A lower bound from overlapping impurity models for a 16-site piece of the square lattice in the Hubbard model

The sites, with one orbital each, lie on a square grid:

 1   2       3   4
 5   6   7   8   9
10  11      12  13
    14  15  16

The 20 nearest-neighbour bonds are 1–2, 3–4, 5–6–7–8–9, 10–11, 12–13, 14–15–16, 1–5, 2–6, 3–8, 4–9, 5–10, 6–11, 8–12, 9–13, 11–14 and 12–16. The Hamiltonian is H = −t Σ hᵢⱼ + U Σ nᵢ↑nᵢ↓, where hᵢⱼ = Σσ (c†ᵢσ cⱼσ + h.c.) hops along a bond. Here t = 1 and U = 4, so energies are in units of t.

We bound E₀, the lowest energy of this finite lattice model with 14 electrons, by writing H as small impurity models plus free electrons.

Bounds are rounded outwards (lower ones down, upper ones up). Gaps and their percentages come from the printed numbers.

The one-electron levels are ±2.711, ±2.474, ±1.702, ±1.252, ±1, ±0.867, ±0.559 and 0 (twice), so 14 free electrons close a shell below a gap of 0.559. The best determinant found, which breaks spin symmetry with |n↑ − n↓| up to 0.79, gives −10.430 and a matrix-product state of bond dimension 320 gives E₀ ≤ −12.635. The difference, 2.205, serves as the correlation energy.

Let P be the spin-summed density matrix of free electrons at a temperature τ. For τ = 0.7, the best of seven tried for single sites, the chemical potential is −0.34 and the occupations, each rounded from its full value, are 1.93, 1.91, 1.75, 1.57, 1.44, 1.36, 1.16, 0.76 (×2), 0.43, 0.30, 0.26, 0.19, 0.10, 0.04 and 0.03. In P, site i is tied to just one other orbital, its bath fᵢ ∝ Σ Pᵢⱼcⱼ over j ≠ i. Since 4n↑n↓ = 2(n − 1)² + 2(n − 1), we take from H, for each site, the two-orbital piece 2(nᵢ − 1)² − vΣσ(c†ᵢσfᵢσ + h.c.) + a(nᵢ − 1) + b(Σσ f†ᵢσfᵢσ − 1), with fᵢ normalized. What remains has no interaction, and the lowest energies of all the parts add up to a lower bound, although the fᵢ overlap. A piece's lowest energy is taken over all electron numbers. Below, fᵢ is row i of 100P, rounded and without its smallest entries, for the first of the equivalent sites; v, a and b are tuned; and the slack is the piece's mean in the symmetry-averaged trial state less its bound.

sites | fᵢ ∝ | v | a | b | energy ≥ | slack
1, 4 | 47c₂ + 43c₅ − 11c₁₁ − 8c₇ + 6c₆ + 2c₁₀ − 2c₁₄ | 0.53 | 1.09 | 0.24 | −0.5066 | 0.129
2, 3 | 47c₁ + 39c₆ − 12c₁₀ + 6c₅ + 3c₇ − 3c₈ − 2c₁₄ | 0.46 | 1.12 | 0.24 | −0.4061 | 0.158
5, 9 | 44c₁₀ + 43c₁ + 31c₆ − 7c₁₄ + 6c₂ + 5c₁₁ − 3c₈ | 0.48 | 1.13 | 0.25 | −0.4353 | 0.188
6, 8 | 44c₇ + 39c₂ + 36c₁₁ + 31c₅ + 6c₁ + 5c₁₀ − 3c₃ + 3c₈ − 3c₉ − 3c₁₂ − 3c₁₅ + 2c₁₄ | 0.61 | 1.14 | 0.33 | −0.6264 | 0.182
7 | 44c₆ + 44c₈ − 8c₁ − 8c₄ − 7c₁₀ − 7c₁₃ + 3c₂ + 3c₃ + 3c₁₁ + 3c₁₂ − 3c₁₄ − 3c₁₆ | 0.57 | 1.12 | 0.1 | −0.5930 | 0.134
10, 13 | 44c₅ + 43c₁₁ − 12c₂ − 7c₇ + 5c₆ − 4c₁₅ + 3c₁₄ + 2c₁ | 0.49 | 1.14 | 0.27 | −0.4529 | 0.157
11, 12 | 46c₁₄ + 43c₁₀ + 36c₆ − 11c₁ + 5c₅ + 4c₁₅ − 4c₁₆ + 3c₇ − 3c₈ | 0.65 | 1.07 | 0.29 | −0.6869 | 0.159
14, 16 | 49c₁₅ + 46c₁₁ − 7c₅ + 5c₁₆ − 4c₁₂ − 3c₇ + 3c₁₀ − 2c₁ − 2c₂ + 2c₆ | 0.53 | 1.13 | 0.27 | −0.5078 | 0.131
15 | 49c₁₄ + 49c₁₆ − 4c₁₀ + 4c₁₁ + 4c₁₂ − 4c₁₃ − 3c₆ − 3c₈ | 0.61 | 1.08 | 0.29 | −0.6239 | 0.127

The 16 pieces add up to at least −8.4609. H's one-body matrix less theirs has eigenvalues e = −2.771, −2.599, −1.817, −1.520, −1.383, −1.320, −1.316, −1.315, −1.313, −1.310, −1.269, −1.259, −1.233, −1.040, −0.437 and −0.107, and the remainder is Σ e(n − 1) over those orbitals, plus (U/2)(14 − 16) = −4. With 14 electrons Σ e(n − 1) is at least −3.444, so E₀ ≥ −4 − 3.444 − 8.4609 = −15.9049. The 16 pieces' slacks add up to 2.469, which is 76% of the 3.2699 between this and the upper bound. The pieces take so much hopping that the gap at the Fermi level shrinks from 0.559 to almost nothing in the remainder.

With P unrounded, τ sets how far the baths reach. A piece can also be a bond with its baths (orthogonalized to it and each other), any one-body terms and tuned shares of U. Each bound is found and verified in about 0.2 s for sites and 1.2 s for bonds, and gaps are shares of the correlation energy.

τ | neighbours' share of Σ Pᵢⱼ², i ≠ j | E₀ ≥ from 16 sites | gap | E₀ ≥ from 20 bonds | gap
0.1 | 78% | −17.734 | 231% | −15.737 | 141%
0.2 | 83% | −17.110 | 203% | −15.283 | 120%
0.3 | 88% | −16.561 | 178% | −14.891 | 102%
0.5 | 93% | −15.987 | 152% | −14.461 | 83%
0.7 | 96% | −15.892 | 148% | −14.235 | 73%
1 | 98% | −15.922 | 149% | −14.103 | 67%
2 | 99.7% | −16.210 | 162% | −14.295 | 75%

Without baths, the bounds and gaps are −21.132 (385%) for sites, −18.658 (273%) for bonds, −16.503 (175%) for triples and −14.847 (100%) for connected sets of four. At best, −14.103 ≤ E₀ ≤ −12.635. At other U, the best of those temperatures give:

U | best determinant | E₀ ≤ | τ | E₀ ≥ from sites | gap | τ | E₀ ≥ from bonds | gap
0.5 | −19.594 | −19.657 | 0.1 | −19.874 | 344% | 0.1 | −19.760 | 163%
1 | −18.059 | −18.310 | 0.2 | −19.022 | 284% | 0.3 | −18.657 | 138%
2 | −14.990 | −15.980 | 0.5 | −17.638 | 167% | 0.5 | −16.780 | 81%
8 | −6.920 | −9.306 | 2 | −14.104 | 201% | 1 | −11.654 | 98%